Building the Kantorovich potential of seven electrons on 13 sites of a square lattice

A finite lattice model has seven electrons, at most one per site. The sites are A (0,0), B (1,0), C (2,0), D (3,0), E (1,1), F (2,1), G (3,1), H (4,1), J (1,2), K (2,2), L (3,2), M (1,3), P (2,3):

  A B C D
    E F G H
    J K L
    M P

The softened Coulomb pair energy 120/(r + 2) is rounded to w = 40, 35, 30, 28, 25, 24, 23, 21, 20 at squared distances r² = 1, 2, 4, 5, 8, 9, 10, 13, 17. The mean occupations are ρ = A 0.3, B 0.5, C 0.6, D 0.5, E 0.7, F 0.8, G 0.6, H 0.3, J 0.6, K 0.7, L 0.6, M 0.4, P 0.4. A plan is a mixture of configurations (lists of occupied sites) with these means, and V is the least mean repulsion of any plan. No quantum state with these occupations has less.

The pair energies are
   B  C  D  E  F  G  H  J  K  L  M  P
A 40 30 24 35 28 23 20 28 25 21 23 21
B    40 30 40 35 28 23 30 28 25 24 23
C       40 35 40 35 28 28 30 28 23 24
D          28 35 40 35 25 28 30 21 23
E             40 30 24 40 35 28 30 28
F                40 30 35 40 35 28 30
G                   40 28 35 40 25 28
H                      23 28 35 21 25
J                         40 30 40 35
K                            40 35 40
L                               28 35
M                                  40

Given any potential u on the sites, call a configuration's repulsion minus its sum of u its net energy. If c is the lowest of the 1716 net energies, averaging gives V ≥ c + Σ u_i ρ_i. Start from the Fermi–Amaldi potential, 6/7 of Σ_{j≠i} w_ij ρ_j, rounded: u = A 155, B 173, C 179, D 170, E 181, F 190, G 183, H 162, J 179, K 186, L 175, M 162, P 169. The lowest is ACEGHMP, with c = 588 − 155 − 179 − 181 − 183 − 162 − 162 − 169 = −603, so V ≥ −603 + 1237.5 = 634.5.

If every lowest configuration has at most k electrons in a set S, but ρ(S) > k, raising u on S by δ gains δ(ρ(S) − k), until a fuller configuration ties. Each step scans many sets for an S with a large gain. It lists the configurations that are lowest, then one that ties with them soonest and its present net energy.
1. S = BCDEFGKLP has ρ = 5.4 but gets 4 from ACEGHMP. ABDGJLP has 5 there, at 607 − 155 − 173 − 170 − 183 − 179 − 175 − 169 = −597, so δ = 6. Now u = (155, 179, 185, 176, 187, 196, 189, 162, 179, 192, 181, 162, 175), c = −627, V ≥ 642.9.
2. S = EFGJKL has ρ = 4 but gets at most 3 from ABDGJLP, ACEGHMP. ADEGJLP has 4 there, at 620 − 155 − 176 − 187 − 189 − 179 − 181 − 175 = −622, so δ = 5. Now u = (155, 179, 185, 176, 192, 201, 194, 162, 184, 197, 186, 162, 175), c = −642, V ≥ 647.9.
3. S = EFJK has ρ = 2.8 but gets at most 2 from ABDGJLP, ADEGJLP, BDEGJLP. ADEFHKP has 3 there, at 622 − 155 − 176 − 192 − 201 − 162 − 197 − 175 = −636, so δ = 6. Now u = (155, 179, 185, 176, 198, 207, 194, 162, 190, 203, 186, 162, 175), c = −654, V ≥ 652.7.
4. S = BCFGM has ρ = 2.9 but gets at most 2 from ADEFHKP, ADEGJLP, BDEGJLP. ACFGJLP has 3 there, at 642 − 155 − 185 − 207 − 194 − 190 − 186 − 175 = −650, so δ = 4. Now u = (155, 183, 189, 176, 198, 211, 198, 162, 190, 203, 186, 166, 175), c = −662, V ≥ 656.3.
5. S = CDEFGHJKL has ρ = 5.4 but gets 5 from ACFGJLP, BCEGHKM, BDEGJLP, BDEGKLM, BEFGHJP, BEFGHKM. CEFGHJP has 6 there, at 666 − 189 − 198 − 211 − 198 − 162 − 190 − 175 = −657, so δ = 5. Now u = (155, 183, 194, 181, 203, 216, 203, 167, 195, 208, 191, 166, 175), c = −687, V ≥ 658.3.
6. S = BCDFJK has ρ = 3.7 but gets 3 from ACFGJLP, BCEGHKM, BDEGJLP, BDEGKLM, BEFGHJP, BEFGHKM, CEFGHJP. BCGHJKP has 4 there, at 639 − 183 − 194 − 203 − 167 − 195 − 208 − 175 = −686, so δ = 1. Now u = (155, 184, 195, 182, 203, 217, 203, 167, 196, 209, 191, 166, 175), c = −690, V ≥ 659.
7. S = CEFKL has ρ = 3.4 but gets at most 3 from ACFGJLP, BCEGHKM, BCGHJKP, BDEFHKM, BDEGJKL, BDEGJKP, BDEGJLP, BDEGKLM, BDFGJKP, BEFGHJP, BEFGHKM, CEFGHJP. BCEGKLM has 4 there, at 662 − 184 − 195 − 203 − 203 − 209 − 191 − 166 = −689, so δ = 1. Now u = (155, 184, 196, 182, 204, 218, 203, 167, 196, 210, 192, 166, 175), c = −693, V ≥ 659.4.
8. S = CD has ρ = 1.1 but gets at most 1 from ACFGJLP, BCEGHKM, BCEGKLM, BDEFHKM, BDEFKLM, BDEGJKL, BDEGKLM, BEFGHKM, CEFGHJP. CDEFJLP has 2 there, at 672 − 196 − 182 − 204 − 218 − 196 − 192 − 175 = −691, so δ = 2. Now u = (155, 184, 198, 184, 204, 218, 203, 167, 196, 210, 192, 166, 175), c = −695, V ≥ 659.6.
9. S = ABCEFJK has ρ = 4.2 but gets at most 4 from ACFGJLP, BCEGHKM, BCEGKLM, BDEFHKM, BDEFKLM, BDEGJKL, BDEGKLM, CDEFJLP, CDEFKLM, CDEGJKP, CEFGHJP. ACEGJKL has 5 there, at 664 − 155 − 198 − 204 − 203 − 196 − 210 − 192 = −694, so δ = 1. Now u = (156, 185, 199, 184, 205, 219, 203, 167, 197, 211, 192, 166, 175), c = −699, V ≥ 659.8.
10. S = FGK has ρ = 2.1 but gets at most 2 from 15 configurations. ACFGHJK has 3 there, at 654 − 156 − 199 − 219 − 203 − 167 − 197 − 211 = −698, so δ = 1. Now u = (156, 185, 199, 184, 205, 220, 204, 167, 197, 212, 192, 166, 175), c = −701, V ≥ 659.9.

The lowest configurations can now be mixed into ρ, and such a plan attains the bound:
probability | configuration | repulsion | sum of u
0.4 | BDEFKLM | 663 | 1364
0.2 | ACFGJLP | 642 | 1343
0.1 | ACFGHJK | 654 | 1355
0.1 | BCEGHJK | 668 | 1369
0.1 | CDEGJKP | 675 | 1376
0.1 | CEFGHJP | 666 | 1367
Hence V = 0.4·663 + 0.2·642 + 0.1·654 + 0.1·668 + 0.1·675 + 0.1·666 = 659.9, which is 62.05 below the mean field, Σ_{i<j} w_ij ρ_i ρ_j = 721.95. Relative to that 62.05, the gap was 41% initially, 19% after step 2, 2.6% after step 5, 0.48% after step 8 and 0.16% after step 9.